From density inequalities to an energy bound: Hg³²⁺

Hg³²⁺ (cadmium-like mercury) has 48 electrons and a fixed nucleus, with H = Σᵢ(−½∇ᵢ² − 80/rᵢ) + W (continuum, nonrelativistic, atomic units), where W sums 1/rᵢⱼ over 1128 pairs. A state with density ρ has kinetic energy T ≥ K∫ρ^(5/3) with K = 2.235 (Lieb–Thirring, with Frank, Hundertmark, Jex and Nam's constant), and ⟨W⟩ ≥ D(ρ) − C∫ρ^(4/3) with C = 1.68 (Lieb–Oxford), where D is the Hartree energy. Use them to bound Hg³²⁺'s lowest energy E.

Bounds are rounded outwards (lower ones down, upper ones up). Gaps and percentages come from the printed numbers.

The Hartree–Fock determinant [Kr] 4d¹⁰ 4f² ³H gives E ≤ −17882. It has T = 17883 against K∫ρ^(5/3) = 13236, and a repulsion 299 below its Hartree energy against the allowance C∫ρ^(4/3) = 650 (ρ spherically averaged). So Lieb–Thirring gives away 4647, or 26% of T, and Lieb–Oxford 351.

Without W, Lieb–Thirring gives E ≥ −1.471 × 80² × 48^(1/3) ≥ −34215, where the exact shells give −80²(2/2 + 8/8 + 18/18 + 20/32) ≥ −23200. To keep W, use D(ρ) ≥ ∫Vρ − D(σ), which drops D(ρ − σ) ≥ 0. Here σ is a sum of Gaussians of charges q and radii a, with the potential V = Σq erf(r/a)/r. Then E ≥ 48μ − D(σ) + ∫min[Kρ^(5/3) − Cρ^(4/3) − (80/r − V + μ)ρ], minimized over ρ at each point. With (q, a) = (0.69, 0.0053), (4, 0.025), (14.3, 0.079), (29, 0.22) and μ = −59, E ≥ −27520. That is still 4320 below the bare shells.

Instead, apply Lieb–Thirring only to a share ε of T, just to tame the concave term, and keep the rest exact. As f(ρ) = εKρ^(5/3) − Cρ^(4/3) ≥ −C²ρ/(4εK), that costs about εT + 48C²/(4εK) = 17883ε + 15.2/ε, which suggests ε ≈ 0.029. The full bound is best at ε = 0.029, which leaves 48 electrons in h = −0.4855∇² − 80/r + V − C²/(0.116K), a shift of about 10.9. Then (q, a) = (1.2, 0.011), (5.2, 0.042), (16.3, 0.12), (25.3, 0.33) gives D(σ) ≤ 4938.98 (the unrounded sum of self-energies near 52.2, 257, 883, 774 and cross terms near 162, 183, 104, 752, 446, 1325) and, per electron, the lower bounds 1s² −2866.72, 2s² −521.17, 2p⁶ −502.35, 3s² −162.42, 3p⁶ −153.78, 3d¹⁰ −137.86, 4s² −72.25, 4p⁶ −68.51, 4d¹⁰ −61.76, 4f² −53.07, so E ≥ −13695.30 − 4938.98 ≥ −18635.

A better line under f is a tangent to its convex envelope g, taken at the local value of σ: f(ρ) ≥ g(σ) + g′(σ)(ρ − σ). For ε = 0.04, g = f above ρ = (C/(2εK))³ = 830, where the determinant has about 13 electrons. Now h = −0.48∇² − 80/r + V + g′(σ), with (q, a) = (0.18, 0.0057), (1.2, 0.013), (5.3, 0.044), (15.7, 0.12), (25.5, 0.32). The tables give its terms at a few radii (adding V's parts as rounded), and then its filled levels beside the unscreened ones.

r | σ | V | g′(σ)
0.01 | 74700 | 18 + 87 + 134 + 147 + 90 = 476 | 170
0.02 | 20000 | 9 + 58 + 127 + 146 + 90 = 430 | 49.0
0.05 | 4580 | 4 + 24 + 95 + 140 + 89 = 352 | 3.89
0.1 | 1010 | 2 + 12 + 53 + 120 + 87 = 274 | −7.48
0.2 | 196 | 0.9 + 6.0 + 26.5 + 77.1 + 79.5 = 190.0 | −7.89
0.5 | 12.2 | 0.4 + 2.4 + 10.6 + 31.4 + 49.6 = 94.4 | −7.89
1 | 0.00802 | 0.2 + 1.2 + 5.3 + 15.7 + 25.5 = 47.9 | −7.89

subshell | electrons | −80²/(1.92n²) | determinant's orbital energy | level ≥
1s | 2 | −3333 | −2822 | −2778.10
2s | 2 | −833 | −515 | −510.82
2p | 6 | −833 | −496 | −494.35
3s | 2 | −370 | −157 | −158.34
3p | 6 | −370 | −148 | −150.49
3d | 10 | −370 | −132 | −135.88
4s | 2 | −208 | −64.5 | −69.18
4p | 6 | −208 | −60.5 | −65.66
4d | 10 | −208 | −53.3 | −59.20
4f | 2 | −208 | −44.8 | −50.50

With D(σ) ≤ 4984.35 (the unrounded sum of self-energies near 2.27, 44.2, 255, 819, 811 and cross terms near 17.2, 24.3, 26.5, 16.2, 156, 176, 108, 735, 472, 1322) and ∫[σg′(σ) − g(σ)] ≤ 181.17, E ≥ −13347.68 − 4984.35 − 181.17 ≥ −18514. Other shares, with σ refitted, give:

ε | constant shift: E ≥ | tangent: E ≥ | gain
0.01 | −19280 | −19277 | 3
0.02 | −18703 | −18667 | 36
0.08 | −19305 | −18640 | 665
0.2 | −22059 | −19256 | 2803

Evaluating each step in the determinant splits the gap (uncertified):

step | constant, ε = 0.029 | tangent, ε = 0.04
Lieb–Oxford | 351 | 351
Lieb–Thirring on εT | 135 | 186
replacing f by a line | 257 | 87
D(ρ − σ) | 1 | 1
the rest (orbital relaxation, mesh and rounding) | 9 | 7

The pointwise, constant and tangent bounds miss the determinant by 54%, 4.2% and 3.5% of its energy. In the last, Lieb–Oxford causes 56% of the gap. The bound −18514 closes 88% of the bare shells' gap. Onsager's smearing, which needs no share of T, gives the best bound, E ≥ −18165. The pointwise, constant and tangent bounds took 0.5, 1 and 6 seconds, but the constant one started from the σ of Onsager's bound, which took 4.